Ten spin-polarized fermions on Haldane's sphere at 2l = 17 with Gaussian repulsion

N = 10 spin-polarized fermions share the 18 orbitals of one Landau level on a sphere, a finite shell with l = 17/2. That is one flux quantum below the value 2l = 2 N − 2 of the composite-fermion liquid ν = 1/2 state. With n_m the number of pairs of angular momentum 2l − m (m odd), and Haldane's pseudopotentials V_m as coefficients,
H = 0.711 n₁ + 0.52 n₃ + 0.394 n₅ + 0.308 n₇ + 0.251 n₉ + 0.213 n₁₁ + 0.188 n₁₃ + 0.174 n₁₅ + 0.168 n₁₇.
These are the rounded values for exp(−r²/18) in the n = 0 Landau level, with r the chord in magnetic lengths ℓ and radius √(17/2). There is no neutralizing background. Bound the ground-state energy E.

Bounds are rounded outwards (lower ones down, upper ones up), and the certificate's constant down. Gaps come from the printed numbers.

The 9 numbers n_m ≥ 0 sum to 45. Spread evenly over the pair states they give 19.008, the mean energy of all 43,758 states. The occupations 111000000111111100 of the L_z orbitals give E ≤ 18.260. An unrestricted determinant (0.2 s) gives E ≤ 18.199. The best vector in 1,514 occupation states (80 ms) gives E ≤ 17.988. Gaps to the best upper bound are given as shares of the 1.020 gained below that mean.

Minimizing ⟨H⟩ over mean n_m, under conditions that every state obeys, bounds E from below. The rank-k density multipole has the square G_k = 10 + 2 Σ R_k(m) n_m ≥ 0, where the 6j symbol in R_k(m) = 18(−1)^m{17/2 17/2 17−m; 17/2 17/2 k} makes it a polynomial in x = (17 − m)(18 − m)/161.5 − 1: R₁ = x, R₂ = (969 x² + 6 x − 323)/640. The eight holes form h_m = n_m − (1/9) w_m ≥ 0 pairs in a channel of w_m states, so n₁ ≥ 11/3, n₃ ≥ 29/9, n₅ ≥ 25/9 and so on.
With G₁ alone, the minimum 16.683 has n₅ = 755/23 and n₇ = 280/23, where R₁ ≈ −0.034, −0.319 and G₁ = 0. Dually, with rounded multipliers, every V_m ≥ 0.4042 + 0.3019 R₁, and Σ R_k n_m ≥ −5, so E ≥ 45·0.4042 − 5·0.3019 ≥ 16.679.
With G₁ and G₂ alone, the minimum 17.807 has n₃ ≈ 18.61, n₅ ≈ 16.36 and n₁₇ ≈ 10.03, where R₂ ≈ −0.365, −0.503, 1.000 and G₁ = G₂ = 0. Dually, again with rounded multipliers, every V_m ≥ 0.4423 + 0.3469 R₁ + 0.0726 R₂, so E ≥ 45·0.4423 − 5·0.4195 ≥ 17.806.
With G₁, …, G₃ alone, the minimum 17.916 has n₁ ≈ 2.01, n₃ ≈ 22.42, n₉ ≈ 15.25 and n₁₃ ≈ 5.31, where R₃ ≈ −0.211, −0.402, 0.416, −0.358 and G₁ = G₂ = G₃ = 0.
With G₁, …, G₈ alone, the minimum 17.918 has n₁ ≈ 2.17, n₃ ≈ 21.85, n₇ ≈ 3.05, n₉ ≈ 8.42, n₁₁ ≈ 7.68, n₁₃ ≈ 0.780 and n₁₇ ≈ 1.04, where R₈ ≈ −0.116, −0.322, −0.197, −0.031, 0.310, −0.361, 1.000 and G₁ = G₂ = G₃ = G₄ = G₇ = G₈ = 0.
Each row gives the bound, and the multipole that its minimum violates most, both from unrounded n_m.
conditions | E ≥ | gap | worst multipole | time
G_k, k ≤ 1 | 16.683 | 128% | G₂ = −32 | <1 ms
G_k, k ≤ 2 | 17.807 | 18% | G₁₁ = −26 | <1 ms
G_k, k ≤ 3 | 17.916 | 7.1% | G₈ = −9.7 | <1 ms
G_k, k ≤ 4 | 17.916 | 7.1% | G₈ = −10 | <1 ms
G_k, k ≤ 5 | 17.916 | 7.1% | G₈ = −10 | <1 ms
G_k, k ≤ 6 | 17.916 | 7.1% | G₈ = −10 | <1 ms
G_k, k ≤ 8 | 17.918 | 6.9% | G₉ = −8.7 | <1 ms
G_k, k ≤ 10 | 17.922 | 6.5% | G₁₁ = −3.1 | 1 ms
G_k, k ≤ 12 | 17.923 | 6.4% | all ≥ 0 | 2 ms
all G_k, holes | 17.924 | 6.3% | all ≥ 0 | 3 ms
Onsager's choice, subtracting the potential's own multipole expansion, gives 17.902 (gap 8.4%).

A rounded certificate for the full linear program subtracts
0.1779 G₁ + 0.0423 G₂ + 0.0045 G₃ + 0.0003 G₈ + 0.0003 G₉ + 0.0036 h₁ + 0.0003 h₁₁
from H, leaving the constant −2.23937 and pair energies ≥ 0.44805. So E ≥ 45·0.44805 − 2.23937 ≥ 17.922. The best trial state's excess of 0.066 over that sits, by unrounded values, in G₂ (50%), G₃ (29%) and h₁ (13%), with the other 8% in smaller terms. The unrounded certificate, which isn't printed, proves the stronger 17.924.

For cubic O, O†O + OO† has no three-body part, so it constrains the n_m too. Its positivity for O = a†a†a† (T1: 21 blocks up to 3×3, 20 ms) gives 17.940 (gap 4.7%). Adding O = a†a†a (T2: 25 blocks up to 9×9, 50 ms) gives 17.966 (gap 2.2%). In all, 17.966 ≤ E ≤ 17.988, with the lower bound from the run with T2, whose own certificate isn't printed.

The mean n_m at each optimum, and the structure factor from all the unrounded n_m (uncertified):
m | x | spread evenly | linear program | + T1, T2 | best trial
1 | 0.68 | 9.71 | 3.67 | 5.39 | 5.97
3 | 0.30 | 8.53 | 16.47 | 11.81 | 10.33
5 | −0.03 | 7.35 | 4.53 | 7.97 | 8.88
7 | −0.32 | 6.18 | 5.51 | 6.16 | 6.64
9 | −0.55 | 5.00 | 7.88 | 5.07 | 4.71
11 | −0.74 | 3.82 | 1.44 | 3.89 | 3.48
13 | −0.88 | 2.65 | 2.88 | 2.77 | 2.73
15 | −0.96 | 1.47 | 1.25 | 1.61 | 1.84
17 | −1.00 | 0.29 | 1.38 | 0.33 | 0.41
G_k/10 for k = 1, …, 12, linear program: 0, 0, 0, 0.99, 1.26, 1.96, 0.30, 0, 0, 0.23, 0, 1.16.
+ T1, T2: 0.00, 0.04, 0.36, 0.94, 1.09, 0.92, 0.60, 0.40, 0.31, 0.30, 0.35, 0.41.
Best trial: 0.00, 0.08, 0.41, 1.05, 0.82, 0.78, 0.62, 0.51, 0.42, 0.37, 0.35, 0.36.

Adding ⟨H⟩ ≤ 17.988 and extremizing each quantity proves that every ground state has 4.87 ≤ ⟨n₁⟩ ≤ 6.63, 8.38 ≤ ⟨n₃⟩ ≤ 13.83, 5.07 ≤ ⟨G₄⟩ ≤ 13.36 and G₁ ≤ 0.129. As L(L + 1) = 80.75 G₁, its angular momentum is L ≤ 2, out of a possible 40.